The hyperfine ground state of a manganese ion with 37 nuclei

A spin 2, S₁, has H = Σ A S₁·I (model values, MHz) with 1 × ⁵⁵Mn (I = 5/2, A = 60), 4 × ¹H (I = 1/2, A = 40), 2 × ¹⁹F (I = 1/2, A = 20), 4 × ¹⁹F (I = 1/2, A = 15), 12 × ¹⁹F (I = 1/2, A = 6), 12 × ¹⁹F (I = 1/2, A = 1) and 2 × ¹⁴N (I = 1, A = −3). Bound the lowest energy E₀.

Bounds are rounded outwards (lower ones down, upper ones up), term by term in the sums for δ and for the coupled state. Errors come from the printed bounds.

E₀ is at least the sum of the minima of H's parts, and for spins a ≤ b a dot product lies between −a(b+1) and ab. Nucleus by nucleus, E₀ ≥ −60×2×(5/2 + 1) − 4×40×(1/2)×(2 + 1) − 2×20×(1/2)×(2 + 1) − 4×15×(1/2)×(2 + 1) − 12×6×(1/2)×(2 + 1) − 12×1×(1/2)×(2 + 1) − 2×3×2×1 = −948.

Call the groups' total spins S₂ to S₈. A star of bonds has no sign problem, so by Perron–Frobenius the ground state has each at its largest size, K = 5/2 for S₂, 4×1/2 = 2 for S₃, 2×1/2 = 1 for S₄, 4×1/2 = 2 for S₅, 12×1/2 = 6 for S₆, 12×1/2 = 6 for S₇ and 2×1 = 2 for S₈. Lieb–Mattis gives its total spin, S = |5/2 + 2 + 1 + 2 + 6 + 6 − 2 − 2| = 31/2. The collinear state gives E₀ ≤ −2×(60×5/2 + 40×2 + 20×1 + 15×2 + 6×6 + 1×6 + 3×2) = −656, and group by group E₀ ≥ −60×2×(5/2 + 1) − 40×2×(2 + 1) − 20×1×(2 + 1) − 15×2×(2 + 1) − 6×2×(6 + 1) − 1×2×(6 + 1) − 3×2×2 = −920.

Slice the couplings into nested layers, each with one coupling to a sum of spins S(…):
  20 S₁·S₂ ≥ −20×2×(5/2 + 1) = −140
  20 S₁·S(2,3) ≥ −20×2×(9/2 + 1) = −220
  5 S₁·S(2,3,4) ≥ −5×2×(11/2 + 1) = −65
  9 S₁·S(2,3,4,5) ≥ −9×2×(15/2 + 1) = −153
  5 S₁·S(2…6) ≥ −5×2×(27/2 + 1) = −145
  S₁·S(2…7) ≥ −1×2×(39/2 + 1) = −41
  −3 S₁·S₈ ≥ −3×2×2 = −12
So E₀ ≥ −776.

The negative couplings give at least −12, and the positive ones can be treated better. Split S₁ into 4 spins 1/2, and minimize each alone. For spin 1/2 and A > 0 the ground state has every group up and the central spin down, mixed with single flip-flops. Its energy is −ΣAK/2 − δ, where the secular equation reads δ = Σ A²K/(2ΣAK + 2δ − A). Here 2ΣAK = 644 and A²K = 60²×5/2 = 9000, 40²×2 = 3200, 20²×1 = 400, 15²×2 = 450, 6²×6 = 216, 1²×6 = 6. The right side falls with δ, so upper and lower bounds alternate, starting from half the largest A:
  δ ≤ 30 gives δ ≥ 9000/644 + 3200/664 + 400/684 + 450/689 + 216/698 + 6/703 ≥ 13.97 + 4.81 + 0.58 + 0.65 + 0.3 + 0.008 = 20.318
  δ ≥ 20.318 gives δ ≤ 9000/624.636 + 3200/644.636 + 400/664.636 + 450/669.636 + 216/678.636 + 6/683.636 ≤ 14.41 + 4.97 + 0.61 + 0.68 + 0.32 + 0.009 = 20.999
  δ ≤ 20.999 gives δ ≥ 9000/625.998 + 3200/645.998 + 400/665.998 + 450/670.998 + 216/679.998 + 6/684.998 ≥ 14.377 + 4.953 + 0.6 + 0.67 + 0.317 + 0.008 = 20.925
  δ ≥ 20.925 gives δ ≤ 9000/625.85 + 3200/645.85 + 400/665.85 + 450/670.85 + 216/679.85 + 6/684.85 ≤ 14.381 + 4.955 + 0.601 + 0.671 + 0.318 + 0.009 = 20.935
So E₀ ≥ −12 − 4×(644/4 + 20.935) = −739.74.

From above, couple spins of sizes a and b to c (a ⊗ b → c), step by step. In a coupled state Sᵢ acts as gᵢS(X) (projection theorem), with g = 1 at first. Joining X to Y adds the energy G times the product S(X)·S(Y), where G = Σ A gᵢgⱼ over the bonds between them:
  Align S(2,3,4,5) to 15/2: g = 2/15 for spin 1, 4/15 for spin 2 and 1/3 for spin 5/2.
  S₁ with S(2,3,4,5), 2 ⊗ 15/2 → 11/2: product (35.75 − 6 − 63.75)/2 = −17, G = 60×(1/3) + 40×(4/15) + 20×(2/15) + 15×(4/15) = 112/3, energy −1904/3; g scales by (6 − 17)/35.75 = −4/13 and 17/13.
  S(1…5) with S₆, 11/2 ⊗ 6 → 23/2: product (143.75 − 35.75 − 42)/2 = 33, G = 6×(−4/13) = −24/13, energy −792/13; g scales by (35.75 + 33)/143.75 = 11/23 and 12/23.
  S(1…6) with S₈, 23/2 ⊗ 2 → 19/2: product (99.75 − 143.75 − 6)/2 = −25, G = −3×(−44/299) = 132/299, energy −3300/299; g scales by (143.75 − 25)/99.75 = 25/21 and −4/21.
  S(1…6,8) with S₇, 19/2 ⊗ 6 → 31/2: product (255.75 − 99.75 − 42)/2 = 57, G = 1×(−1100/6279) < −0.17518, energy < −9.985.
So E₀ ≤ −1904/3 − 792/13 − 3300/299 − 9.985 < −716.61, with S = 31/2.

Diagonalizing 5131 states certifies −734.51 ≤ E₀ ≤ −734.50 MHz. Measured from the upper end, and relative to the 78.5 that it gains below the collinear state, the errors are 272% for nuclei, 236% for groups, 53% for layers, 6.7% for δ and 23% for the coupled state. At total Sᶻ = 31/2, ⟨Sᶻ⟩ ≈ −1.710 for S₁, 2.296 for S₂, 1.900 for S₃, 0.976 for S₄, 1.962 for S₅, 5.940 for S₆, 5.992 for S₇ and −1.855 for S₈, which add up to it apart from rounding.